Raising a lower bound for paired electrons, a few operators at a time: 8 electrons in 6 orbitals of thioformaldehyde with its C–S bond stretched to 2.25 Å

Thioformaldehyde (CH₂S, SMILES C=S), with its C–S bond stretched from 1.61 to 2.25 Å. It lies in the yz plane. We keep 8 electrons in 6 localized RHF/cc-pVDZ orbitals, and freeze the other 16. Filled in the mean field: 1 = s(S), 2 = σ(C–S), 3 = px(S), 4 = py(S). Empty: 5 = px(C), 6 = σ*(C–S).

We keep only the states in which every orbital is empty or holds a pair (seniority zero), so that each orbital is a pseudospin. Let b_p remove the pair from orbital p, and n_p = b_p†b_p. Operators on different orbitals commute, b_p b_p = 0 and b_p b_p† = 1 − n_p. Then H = Σ ε_p n_p + Σ_(p<q) [V_pq n_p n_q + K_pq (b_p†b_q + b_q†b_p)], where ε is the energy of a pair, V the repulsion of two pairs and K the exchange integral. It is defined by these rounded values, in millihartree, and any others are zero.
ε1 = −6566, ε2 = −5395, ε3 = −5407, ε4 = −5519, ε5 = −4046, ε6 = −5289
V12 = 1198, V13 = 1565, V14 = 1676, V15 = 948, V16 = 1546, V23 = 1262, V24 = 1201, V25 = 1756, V26 = 1480, V34 = 1505, V35 = 993, V36 = 1459, V45 = 953, V46 = 1491, V56 = 1354
K12 = 20, K13 = 87, K14 = 102, K15 = 14, K16 = 76, K23 = 18, K24 = 9, K25 = 44, K26 = 113, K34 = 23, K35 = 59, K36 = 20, K45 = 3, K46 = 21, K56 = 18

E₀ is the lowest energy of this H for 4 pairs. Leaving out states can only raise the energy, so a lower bound for this H is not one for the whole active space. ⟨H⟩ is linear in the moments, the expectation values of normal-ordered products. As H is real, we can take the state to be real, so that a product and its adjoint have the same moment. Minimizing ⟨H⟩ over all values of the moments that meet a chosen set of necessary conditions is a semidefinite program, and gives a lower bound (the moment or sum-of-squares hierarchy, or bootstrap).

The conditions that we impose are:
- Products of occupations have the moments of some probability distribution over determinants with 4 pairs. Any other moment has the box bounds ±0.5.
- The square O†O has ⟨O†O⟩ ≥ 0 for every real combination O of the operators in a chosen basis, so that their moment matrix ⟨A†B⟩ is positive semidefinite. The basis can hold products of b, b† and n on up to two orbitals. The matrix has a block for each change in the number of pairs: b (with nb), b† (with nb†), b†b (with 1, n and nn), bb and b†b†. A moment enters the program when it first appears in H or in a condition, so a larger basis can bring new unknowns. So we test a candidate on the known part of its matrix, leaving out the operators whose products with it are new moments.

This H is small enough to diagonalize, so we do that first. To make a trial state, we take the main kets of the exact lowest state, and optimize and round their amplitudes. This trial state, which we don't normalize, gives an upper bound. Its kets list the orbitals that hold a pair.
ψ = 500|1 2 3 4⟩ − 57|1 3 4 6⟩ − 42|1 2 4 5⟩ − 34|1 3 4 5⟩ − 26|2 3 4 6⟩ − 19|1 2 3 6⟩ − 18|1 2 4 6⟩ + 9|1 4 5 6⟩ + 2|2 4 5 6⟩ + 2|3 4 5 6⟩
Its energy is U ≈ −14506.309, and its correlation energy, counted from its first ket, is 26. The orbitals hold 1.99, 1.97, 1.98, 2.00, 0.02 and 0.04 electrons. By the gap we mean U minus the lower bound, and by a gain or loss a rise or fall of the lower bound. We also use E₀ to judge our progress and decide when to stop.

We start with these operators in the basis:
Block b†: b1†, b2†, b3†, b4†, b5†, b6†
The bound is then −14526.70.

At each step we look for single operators or small groups that would rule out the current minimizer, and shortlist them, mainly by cheap estimates that use ψ. We try each candidate by solving again, and keep the one that raises the bound most per operator. Those that we show or work through are picked afterwards: the winner, and a sample that favours large gains and violations. Choices are made before rounding, and ties or very near ties are broken arbitrarily. Gains, losses and computed bounds follow from the rounded gaps, so a very small gain or loss shows as zero. Moments, matrix entries, weights and other diagnostics are each rounded from unrounded values, so they can disagree in the last digits, or show as zero when small. Numbers are computed in floating point unless they are called proved. Proved bounds are rounded outwards, and the windows between them come from the printed numbers, as do percentages. By the minimizer we mean the optimal moments, taken near their analytic centre if they aren't unique.

In tables, O combines the new operators, and perhaps some already in the basis, so that its square has a negative average at the minimizer.

Steps 1 and 2, showing only what we keep:
step | gap | add | O | ⟨O†O⟩ | in ψ | gain
1 | 20.39 | n5b6† | n5b6† + 0.4 b5† | −0.22 | 0.18 | 4.37
2 | 16.02 | n5b2† | b2† − 0.7 n5b2† + 0.2 b6† | −0.030 | 0.0079 | 9.24

The dual solution is a certificate: it writes ⟨H⟩ as the bound plus nonnegative terms, such as weighted squares. A term's slack is its value in ψ, so the slacks add up to the gap and show where the bound, or ψ, falls short. In a tight certificate, an operator's square can therefore have a large weight only if the operator nearly annihilates ψ. A certificate's split into squares isn't unique, so squares that we quote in different places can come from different splits. If a square averages to −v at the minimizer, forcing it up to zero should raise the bound by about kv²/2, where k is its stiffness. A new operator often gains more than that, since it allows other squares too. One extra solve gives the stiffness of every square: 1/k = gᵀ(∇²Φ)⁻¹g, where g is the gradient of that average with respect to the independent moments, and Φ = −μ Σ log det is the interior-point solver's barrier, summed over the blocks and scalar inequalities, at the central path's point with μ = gap/200. These estimates can be a poor guide, so we leave them out of a step's table, or its set of worked examples, if that has an estimate far above the gap.

Step 3. The gap is 6.78. We try 12 candidates, and show 8.
Terms with most slack, taking at most one from each block: the square of b3† + 0.37 n5b6† + 0.34 n5b2† + 0.23 b5† + … with weight 228 has 3.8; 285⟨n1n2n4n5⟩ has 2.0.
(a) The minimizer has ⟨b5†b6⟩ = −0.066 (0.01 in ψ; coefficient 36 in ⟨H⟩, counting every term with this moment), ⟨n5⟩ = 0.004, ⟨n6⟩ = 0.05 and ⟨n5n6⟩ = 0. For O = n5b6† + 0.7 n6b5†,
⟨O†O⟩ = [⟨n5⟩ − ⟨n5n6⟩] + 0.49[⟨n6⟩ − ⟨n5n6⟩] + 1.4⟨b5†b6⟩ = 0.004 + 0.025 − 0.092 = −0.063, against 0.035 in ψ.
Adding n6b5† would bring in 4 new moments, and give the enlarged matrix the lowest eigenvalue −0.045, whose eigenvector's square has stiffness 1200, which suggests a gain of 1.2. It gains 0.63.
(b) The minimizer has ⟨b3†b5⟩ = −0.18 (−0.08 in ψ; coefficient 118 in ⟨H⟩) and ⟨n3n5⟩ = 0.004. For O = n5b3† + 0.2 b5†,
⟨O†O⟩ = [⟨n5⟩ − ⟨n3n5⟩] + 0.04[1 − ⟨n5⟩] + 0.4⟨b3†b5⟩ = 0.000 + 0.040 − 0.072 = −0.032, against 0.013 in ψ.
Adding n5b3† would bring in the new moments ⟨n5b1†b3⟩ and ⟨n5b3†b4⟩, and give eigenvalue −0.048 and stiffness 2400, so we expect 2.8. It gains 4.43.
(c) The minimizer has ⟨n5b2†b3⟩ = 0.012 (0.006 in ψ; coefficient 0 in ⟨H⟩) and ⟨n2n5⟩ = 0 (0.007 in ψ). For O = b2b5 − 0.8 b3b5,
⟨O†O⟩ = ⟨n2n5⟩ + 0.64⟨n3n5⟩ − 1.6⟨n5b2†b3⟩ = 0.0000 + 0.0026 − 0.0192 = −0.0166, against 0.0009 in ψ.
Adding b2b5 and b3b5 would give eigenvalue −0.010 and stiffness 62000, so we expect 3.1. They gain 2.40.
Gains from other candidates: b2†b5 and b3†b5 → 2.74; b3, b5 and b6 → 3.15; n5b2 and n5b3 → 2.40; n2b6† → 0.51; n6b2† → 0.46.
We keep n5b3†. To see why n5b3† and b5† go together, note that n5b3†|1 2 4 5⟩ = b5†|1 2 3 4⟩. These kets have amplitudes −42 and 500 in ψ, so they cancel in n5b3† + 0.084 b5†. Its square averages to 0.000088 in ψ, against 0.0072 for n5b3† alone. The new certificate has n5b3† in the square of n5b3† − 0.35 b3† + 0.06 b5† + 0.04 n5b2† + …, with weight 895, and its cross terms with n5b3† supply all of the coefficient 118 of ⟨b3†b5⟩ in ⟨H⟩.

Step 4. The gap is 2.347. We try 13 candidates, and show 7.
Terms with most slack: the square of n5b6† + 0.94 n5b2† + 0.28 n5b3† + 0.24 b1† + … with weight 121 has 2.0.
The minimizer has ⟨n3n5⟩ = 0 (0.005 in ψ), ⟨n5b2†b3⟩ = 0.0072 (0.0056 in ψ; coefficient 0 in ⟨H⟩) and ⟨n2n5⟩ = 0.0035 (0.0069 in ψ). For O = n5b3 − 0.8 n5b2,
⟨O†O⟩ = ⟨n3n5⟩ + 0.64⟨n2n5⟩ − 1.6⟨n5b2†b3⟩ = 0.0000 + 0.0022 − 0.0115 = −0.0093, against less than 0.00001 in ψ.
Adding n5b2 and n5b3 would give eigenvalue −0.0057 and stiffness 27000, so we expect 0.44. They gain 0.297.
Other candidates:
add | lowest eigenvector of the enlarged matrix | eigenvalue −v | eigenvector's square in ψ | k | kv²/2 | gain
b5†b2, n5, b5†b6 | 0.7 n5 + 0.7 b5†b6 + 0.1 b5†b2 | −0.062 | 0.0090 | 330 | 0.63 | 0.472
n2b3† | 0.7 n2b3† − 0.6 n5b2† − 0.4 b2† + 0.2 b3† + … | −0.0046 | 0.0011 | 15000 | 0.16 | 0.297
n3b2† | 0.6 n5b2† + 0.5 n3b2† − 0.5 b3† − 0.2 n5b3† + … | −0.0039 | 0.0011 | 46000 | 0.35 | 0.297
n6b3† | 0.8 n5b6† − 0.5 n6b3† − 0.1 n5b3† − 0.07 b3† + … | −0.0013 | 0.0093 | 54000 | 0.046 | 0.083
n6b5† | 0.7 n5b6† + 0.7 n6b5† + 0.04 b6† + 0.03 b5† | −0.051 | 0.029 | 260 | 0.34 | 0.343
b2b5, b3b5 | 0.8 b3b5 − 0.6 b2b5 | −0.0057 | <0.00001 | 27000 | 0.44 | 0.297
We keep n6b5†.

Step 5. The gap is 2.004. We try 14 candidates.
As a check, we then solve for each operator not yet in block b†, with these gains: n1b2† → 0.000; n2b1† → 0.000; n1b3† → 0.000; n3b1† → 0.000; n1b4† → 0.000; n4b1† → 0.000; n1b5† → 0.000; n5b1† → 0.002; n1b6† → 0.000; n6b1† → 0.003; n2b3† → 1.081; n3b2† → 1.157; n2b4† → 0.000; n4b2† → 0.000; n2b5† → 0.025; n2b6† → 0.000; n6b2† → 1.264; n3b4† → 0.000; n4b3† → 0.000; n3b5† → 0.007; n3b6† → 0.003; n6b3† → 1.275; n4b5† → 0.000; n5b4† → 0.000; n4b6† → 0.000; n6b4† → 0.000.
The best of these is also the best of our candidates. We keep n6b3†.

Step 6. The gap is 0.729. We try 16 candidates, and show 6.
Terms with most slack: the square of n5b2† + 0.34 n5b6† + 0.12 n6b5† + 0.12 b4† + … with weight 238 has 0.58.
(a) The minimizer has ⟨b5†b6⟩ = −0.015 (0.010 in ψ; coefficient 36 in ⟨H⟩), ⟨n2⟩ = 0.98, ⟨n5⟩ = 0.012, ⟨n6⟩ = 0.019, ⟨b2†b5⟩ = −0.07 and ⟨b2†b6⟩ = −0.11. For O = b5 + b6 + 0.2 b2,
⟨O†O⟩ = ⟨n5⟩ + ⟨n6⟩ + 0.04⟨n2⟩ + 2⟨b5†b6⟩ + 0.4⟨b2†b5⟩ + 0.4⟨b2†b6⟩ = 0.012 + 0.019 + 0.039 − 0.030 − 0.028 − 0.044 = −0.032, against 0.019 in ψ.
Adding b2, b5 and b6 gains 0.250.
(b) The minimizer has ⟨n2n6⟩ = 0.01, ⟨n5n6⟩ = 0.000, ⟨b2†b5⟩ = −0.070, ⟨b2†b6⟩ = −0.114 and ⟨n6b2†b5⟩ = 0.002. For O = b6†b5 + n6 + 0.2 b6†b2,
⟨O†O⟩ = [⟨n5⟩ − ⟨n5n6⟩] + ⟨n6⟩ + 0.04[⟨n2⟩ − ⟨n2n6⟩] + 2⟨b5†b6⟩ + 0.4[⟨b2†b5⟩ − ⟨n6b2†b5⟩] + 0.4⟨b2†b6⟩ = 0.012 + 0.019 + 0.039 − 0.030 − 0.029 − 0.046 = −0.035, against 0.018 in ψ.
Adding b6†b2, b6†b5 and n6 gains 0.249.
Gains from other candidates: b5†b2, n5 and b5†b6 → 0.247; b5†b3, n5 and b5†b6 → 0.125; b6†b3, b6†b5 and n6 → 0.122; b2b5, b3b5 and b5b6 → 0.159.
We keep b2, b5 and b6. Note that b6|1 3 4 6⟩ = b2|1 2 3 4⟩. These kets have amplitudes −57 and 500 in ψ, so they cancel in b6 + 0.11 b2. Its square averages to 0.0055 in ψ, against 0.018 for b6 alone. The new certificate has b2 in the square of b6 + 0.88 b5 + 0.18 b2, with weight 8.6.

Step 7. The gap is 0.479. We try 22 candidates, and show 8.
Slack in each block or other part of the certificate, leaving out any that rounds to zero: determinants 0.014, b 0.138, b† 0.327.
Terms with most slack: the square of n5b2† + 0.19 n5b6† + 0.09 b1† + 0.09 b4† + … with weight 564 has 0.26; the square of b6 + 0.88 b5 + 0.18 b2 with weight 8.6 has 0.14.
(a) The minimizer has ⟨n5b2†b6⟩ = −0.0024 (−0.0015 in ψ; coefficient 0 in ⟨H⟩), ⟨n5b3†b6⟩ = −0.0005 (−0.0012 in ψ; coefficient 0 in ⟨H⟩), ⟨n5b2†b3⟩ = 0.0061 (0.0056 in ψ; coefficient 0 in ⟨H⟩), ⟨n2n5⟩ = 0.0069, ⟨n3n5⟩ = 0.0052 and ⟨n5n6⟩ = 0.0003. For O = b5b6 + 0.8 b2b5 − 0.7 b3b5,
⟨O†O⟩ = ⟨n5n6⟩ + 0.64⟨n2n5⟩ + 0.49⟨n3n5⟩ + 1.6⟨n5b2†b6⟩ − 1.4⟨n5b3†b6⟩ − 1.12⟨n5b2†b3⟩ = 0.0003 + 0.0044 + 0.0025 − 0.0038 + 0.0007 − 0.0068 = −0.0027, against 0.00003 in ψ.
Adding b2b5, b3b5 and b5b6 would give eigenvalue −0.0013 and stiffness 86000, so we expect 0.073. They gain 0.175.
(b) The minimizer has ⟨b5†b6⟩ = 0.0017 (0.010 in ψ; coefficient 36 in ⟨H⟩), ⟨n2⟩ = 0.98, ⟨n3⟩ = 0.99, ⟨n5⟩ = 0.0124, ⟨n6⟩ = 0.019, ⟨b2†b3⟩ = 0.01, ⟨b2†b5⟩ = −0.071, ⟨b2†b6⟩ = −0.114, ⟨b3†b5⟩ = −0.084 and ⟨b3†b6⟩ = −0.039. For O = b5 + 0.8 b6 + 0.2 b2 + 0.1 b3,
⟨O†O⟩ = ⟨n5⟩ + 0.64⟨n6⟩ + 0.04⟨n2⟩ + 0.01⟨n3⟩ + 1.6⟨b5†b6⟩ + 0.4⟨b2†b5⟩ + 0.2⟨b3†b5⟩ + 0.32⟨b2†b6⟩ + 0.16⟨b3†b6⟩ + 0.04⟨b2†b3⟩ = 0.0737 (diagonal) − 0.0848 (cross terms) = −0.0111, against 0.0046 in ψ.
Adding b3 would give eigenvalue −0.0074 and stiffness 25000, so we expect 0.68, except that a gain can't exceed the gap. It gains 0.127.
Gains from other candidates: n2, b2†b6 and n2n5 → 0.015; b1 → 0.027; b4 → 0.013; n5b2 and n5b3 → 0.150; n5b2 and n5b6 → 0.022; n6b2† → 0.010.
We keep b3. Note that b5|1 2 4 5⟩ = b3|1 2 3 4⟩. These kets have amplitudes −42 and 500 in ψ, so they cancel in b5 + 0.084 b3. Its square averages to 0.0046 in ψ, against 0.012 for b5 alone. The new certificate has b3 in the square of b5 + 0.29 b6 + 0.11 b2 + 0.09 b3, with weight 27.

Step 8. The gap is 0.352. We try 24 candidates, and show 9.
Slack by part: determinants 0.013, b 0.014, b† 0.325.
add | eigenvector | −v | in ψ | k | kv²/2 | gain
n6b2 | 0.9 b5 + 0.4 n6b2 + 0.2 b6 + 0.08 b2 + … | −0.00084 | 0.00090 | 180000 | 0.064 | 0.078
n6b2, n6b5 | 0.7 n6b5 + 0.6 b5 + 0.5 n6b2 + 0.09 b6 + … | −0.0022 | 0.00095 | 43000 | 0.10 | 0.140
n5b1† | 0.8 n5b1† + 0.5 b1† + 0.04 n5b6† + 0.03 b6† + … | −0.000083 | 0.000032 | 2000000 | 0.007 | 0.007
n2b5† | 0.8 n5b2† + 0.4 n2b5† + 0.3 n6b5† − 0.3 b5† + … | −0.00074 | 0.00056 | 270000 | 0.074 | 0.067
n6b2† | 0.8 n6b2† + 0.4 b2† + 0.4 n5b2† + 0.2 n5b6† + … | −0.0011 | 0.0011 | 64000 | 0.039 | 0.041
n3b6† | 0.9 n6b3† + 0.2 n3b6† + 0.2 n5b6† − 0.2 b6† + … | −0.000076 | 0.000016 | 720000 | 0.002 | 0.002
b2b5, b3b5, b5b6 | 0.8 b5b6 + 0.6 b2b5 − 0.3 b3b5 | −0.0014 | 0.00012 | 73000 | 0.072 | 0.203
b2b5, b5b6 | 0.9 b5b6 + 0.4 b2b5 | −0.0010 | 0.00025 | 130000 | 0.065 | 0.086
b2b6, b5b6 | 0.9 b5b6 + 0.4 b2b6 | −0.0013 | 0.00065 | 94000 | 0.079 | 0.107
We keep n6b2. The new certificate has n6b2 in the square of b5 + 0.25 n6b2 + 0.12 b6 + 0.09 b3 + …, with weight 169.

Step 9. The gap is 0.274. We try 21 candidates.
As a check, we then solve for each operator not yet in block b, with these gains: b1 → 0.000; b4 → 0.000; n1b2 → 0.000; n1b3 → 0.000; n1b4 → 0.000; n1b5 → 0.000; n1b6 → 0.000; n2b1 → 0.000; n2b3 → 0.000; n2b4 → 0.000; n2b5 → 0.004; n2b6 → 0.043; n3b1 → 0.000; n3b2 → 0.000; n3b4 → 0.000; n3b5 → 0.000; n3b6 → 0.000; n4b1 → 0.000; n4b2 → 0.000; n4b3 → 0.000; n4b5 → 0.000; n4b6 → 0.000; n5b1 → 0.000; n5b2 → 0.014; n5b3 → 0.027; n5b4 → 0.000; n5b6 → 0.074; n6b1 → 0.000; n6b3 → 0.008; n6b4 → 0.000; n6b5 → 0.062.
The best of these is also the best of our candidates. We keep n5b6. The new certificate has n5b6 in the square of b5 + 0.7 n5b6 + 0.18 n6b2 + 0.1 b6 + …, with weight 246.

Step 10. The gap is 0.200. We try 18 candidates, and show 7.
Slack by part: determinants 0.008, b 0.065, b† 0.127.
add | eigenvector | −v | in ψ | k | kv²/2 | gain
n2, b2†b6, n2n5 | b2†b6 + 0.3 n2n5 + 0.1 n2 | −0.00060 | 0.00025 | 160000 | 0.029 | 0.030
n5b2 | 0.9 n5b6 + 0.4 n5b2 + 0.1 b6 − 0.05 b5 + … | −0.00071 | 0.00027 | 120000 | 0.030 | 0.056
n5b2, n5b3 | 0.7 n5b6 + 0.6 n5b2 − 0.4 n5b3 + 0.2 b6 + … | −0.0012 | 0.00019 | 59000 | 0.042 | 0.093
n5b1† | 0.8 n5b1† + 0.5 b1† + 0.04 n5b6† + 0.03 b6† + … | −0.000089 | 0.000033 | 84000 | <0.001 | 0.000
n6b2† | 0.8 n6b2† + 0.4 b2† + 0.4 n5b2† + 0.3 n5b6† + … | −0.00052 | 0.00047 | 99000 | 0.013 | 0.012
b2b5, b3b5, b5b6 | 0.7 b5b6 + 0.5 b2b5 − 0.4 b3b5 | −0.0011 | 0.00005 | 93000 | 0.056 | 0.084
b2b5, b5b6 | 0.9 b5b6 + 0.3 b2b5 | −0.00063 | 0.00017 | 180000 | 0.036 | 0.036
We keep n5b2. The new certificate has n5b2 in the square of b5 − 0.67 n5b6 − 0.33 n5b2 + 0.09 n6b2 + …, with weight 335.

Step 11. The gap is 0.144. We try 20 candidates, and show 11.
Slack by part: determinants 0.006, b 0.041, b† 0.097.
Terms with most slack: the square of n6b3† + 0.97 n5b3† − 0.93 b3† + 0.87 b1† + … with weight 241 has 0.042; the square of b5 − 0.62 n5b6 − 0.32 n5b2 + 0.09 n6b2 + … with weight 359 has 0.040.
(a) The minimizer has ⟨b2†b4⟩ = 0.0046 (0.0042 in ψ; coefficient 18 in ⟨H⟩). For A = n2b4†, B = b2† and C = n5b2†,
⟨A†A⟩ = ⟨n2⟩ − ⟨n2n4⟩ = 0.00132
⟨A†B⟩ = ⟨b2†b4⟩ = 0.00456, ⟨B†B⟩ = 1 − ⟨n2⟩ = 0.0176
⟨A†C⟩ = ⟨n5b2†b4⟩ = 0.00008, ⟨B†C⟩ = ⟨n5⟩ − ⟨n2n5⟩ = 0.0049, ⟨C†C⟩ = ⟨n5⟩ − ⟨n2n5⟩ = 0.0049
So O = A − 0.3B + 0.3C has ⟨O†O⟩ = −0.00023, against 0.000014 in ψ.
Adding n2b4† would bring in 8 new moments, and give eigenvalue −0.00030 and stiffness 49000, so we expect 0.002. It gains 0.000.
(b) The minimizer has ⟨n5b2†b3⟩ = 0.00580 (0.00556 in ψ; coefficient 0 in ⟨H⟩), ⟨n2n5⟩ = 0.00686 and ⟨n3n5⟩ = 0.00457. For O = b3b5 − 0.8 b2b5,
⟨O†O⟩ = ⟨n3n5⟩ + 0.64⟨n2n5⟩ − 1.6⟨n5b2†b3⟩ = 0.00457 + 0.00439 − 0.00928 = −0.00032, against 0.000001 in ψ.
Adding b2b5 and b3b5 would give eigenvalue −0.00020 and stiffness 1300000, so we expect 0.026. They gain 0.017.
Gains from other candidates: n5b3 → 0.037; n5b4 → 0.000; n6b5 → 0.021; n2b3†, n3b2† and n6b2† → 0.066; n6b2† → 0.048; n3b6† → 0.024; n5b4† → 0.000; b2†b6† and b3†b6† → 0.028; b2†b6† and b5†b6† → 0.048.
We keep n6b2†. The new certificate has n6b2† in the square of n6b2† − b2† + 0.08 n6b3† + 0.08 n6b5† + …, with weight 341.

Step 12. The gap is 0.096. We try 20 candidates, and show 11.
Terms with most slack: the square of b1† + 0.45 n6b3† + 0.43 n5b3† − 0.37 b3† + … with weight 709 has 0.029; the square of b5 + 0.47 n5b6 + 0.09 n6b2 + 0.09 b3 + … with weight 237 has 0.023.
(a) The minimizer has ⟨n6b2†b4⟩ = 0.00451 (0.00420 in ψ; coefficient 0 in ⟨H⟩). For A = n2b4† and B = n6b2†,
⟨A†A⟩ = ⟨n2⟩ − ⟨n2n4⟩ = 0.00143
⟨A†B⟩ = ⟨n6b2†b4⟩ = 0.00451, ⟨B†B⟩ = ⟨n6⟩ − ⟨n2n6⟩ = 0.0131
So O = A − 0.34B has ⟨O†O⟩ = −0.00012, against 0.000039 in ψ.
Adding n2b4† would bring in 8 new moments, and give eigenvalue −0.00018 and stiffness 100000, so we expect 0.002. It gains 0.000.
(b) The minimizer has ⟨n2n5⟩ = 0.00679, ⟨n3n5⟩ = 0.00455 and ⟨n5b2†b3⟩ = 0.00564. For O = b3b5 − 0.8 b2b5,
⟨O†O⟩ = ⟨n3n5⟩ + 0.64⟨n2n5⟩ − 1.6⟨n5b2†b3⟩ = 0.004550 + 0.004346 − 0.009024 = −0.000128, against 0.000001 in ψ.
Adding b2b5 and b3b5 would give eigenvalue −0.000084 and stiffness 2900000, so we expect 0.010. They gain 0.014.
(c) For O = n5b3 − 0.8 n5b2,
⟨O†O⟩ = ⟨n3n5⟩ + 0.64⟨n2n5⟩ − 1.6⟨n5b2†b3⟩ = 0.004550 + 0.004346 − 0.009024 = −0.000128, against 0.000001 in ψ.
Adding n5b3 would give eigenvalue −0.000091 and stiffness 2300000, so we expect 0.010. It gains 0.017.
Gains from other candidates: n5b1 → 0.008; n6b5 → 0.001; n6b1† → 0.004; n2b3† → 0.005; n2b3† and n3b2† → 0.018; n3b6† → 0.016; b1b5, b2b5 and b5b6 → 0.008; b1†b6† and b2†b6† → 0.004.
We keep n5b3.

With 14 operators added, the bound is −14506.388 and the gap is 0.079. We stop here, because little is left to gain in this way.

Gains from completing one block: b†b → 0.050; b → 0.049; b† → 0.035; bb → 0.008; b†b† → 0.008.
Putting every allowed operator into the basis would leave a gap of 0.029.

For a proof in whole numbers, we take the conditions that we chose, and leave out operators or split blocks wherever that loses little. We then search for whole numbers near their sum-of-squares certificate for 20⟨H⟩, by lattice reduction and simulated annealing. Each Gram matrix Z below is given by its lower triangle. It is positive semidefinite, since in Gaussian elimination every pivot is positive, and so Σ Z_AB ⟨A†B⟩ ≥ 0.

n5b6: 7001
b5: −752 3457
n5b3: −188 −1370 2280
n5b2: 1990 456 −1695 1800
b6: −80 296 −72 0 59
n6b2: −135 400 −209 83 23 53
b3: −83 305 −117 33 27 35 27
b2: −54 271 −102 33 28 30 24 22
Pivots: 7001, 3376, 1703, 5.8, 32, 0.91, 0.02, 0.003

b1†: 25565
b2†: 400 25243
b3†: 1740 336 22972
n5b2†: 0 −19251 845 19714
n6b3†: 0 −484 −16965 −1043 17256
n5b3†: 0 133 −14602 786 8617 14949
n6b2†: 0 −6745 −3218 423 3667 1252 7417
b4†: 2040 180 460 0 0 0 0 6855
b6†: 1520 2140 −7 −2158 380 −53 92 420 365
n5b6†: 0 −2211 −508 2365 199 705 68 0 −256 331
n6b5†: 0 −456 −1577 −115 1638 737 758 0 37 0 194
b5†: 280 442 778 167 −798 97 −587 60 0 27 −108 115
Pivots: 25565, 25237, 22850, 4978, 4585, 4220, 642, 6645, 0.12, 18, 4.9, 0.01

Subtract the averages of all these from 20⟨H⟩. For example, these coefficients of 20⟨H⟩ split as follows:
⟨b1†b4⟩: 4080 = 4080 (b†)
⟨b1†b6⟩: 3040 = 3040 (b†)
⟨b2†b3⟩: 720 = 48 (b) + 672 (b†)
⟨b2†b5⟩: 1760 = 542 (b) + 1218 (b†)
⟨b2†b6⟩: 4520 = 56 (b) + 4464 (b†)
⟨b3†b5⟩: 2360 = 610 (b) + 1750 (b†)
⟨b3†b6⟩: 800 = 54 (b) + 746 (b†)
⟨b4†b6⟩: 840 = 840 (b†)
⟨b5†b6⟩: 720 = 592 (b) + 128 (b†)
The part of the remainder that has only occupations is −81115 − 105755⟨n1⟩ − 82679⟨n2⟩ − 85195⟨n3⟩ − 103525⟨n4⟩ − 51038⟨n5⟩ − 82705⟨n6⟩ + 23960⟨n1n2⟩ + 31300⟨n1n3⟩ + 33520⟨n1n4⟩ + 18960⟨n1n5⟩ + 30920⟨n1n6⟩ + 25240⟨n2n3⟩ + 24020⟨n2n4⟩ + 14466⟨n2n5⟩ + 23414⟨n2n6⟩ + 30100⟨n3n4⟩ + 3559⟨n3n5⟩ + 12506⟨n3n6⟩ + 19060⟨n4n5⟩ + 29820⟨n4n6⟩ + 1956⟨n5n6⟩ + 680⟨n2n5n6⟩ + 17234⟨n3n5n6⟩.
Its lowest values on determinants are −290129 on n1n2n3n4, −290129 on n1n3n4n5, −290129 on n1n3n4n6, −290126 on n1n2n4n5, −290125 on n1n2n4n6 and −290119 on n2n3n4n6.
Every other moment cancels.
So E₀ ≥ −290129/20. The computed bound was −14506.388, so this shorter proof gives up 0.062.

With the trial state, we have proved −14506.450 ≤ E₀ ≤ −14506.308, a window of 0.142, or 0.55% of ψ's correlation energy. Our earlier diagonalization gave E₀ ≈ −14506.338, so the lower bound is off by 0.112 and the upper by 0.030.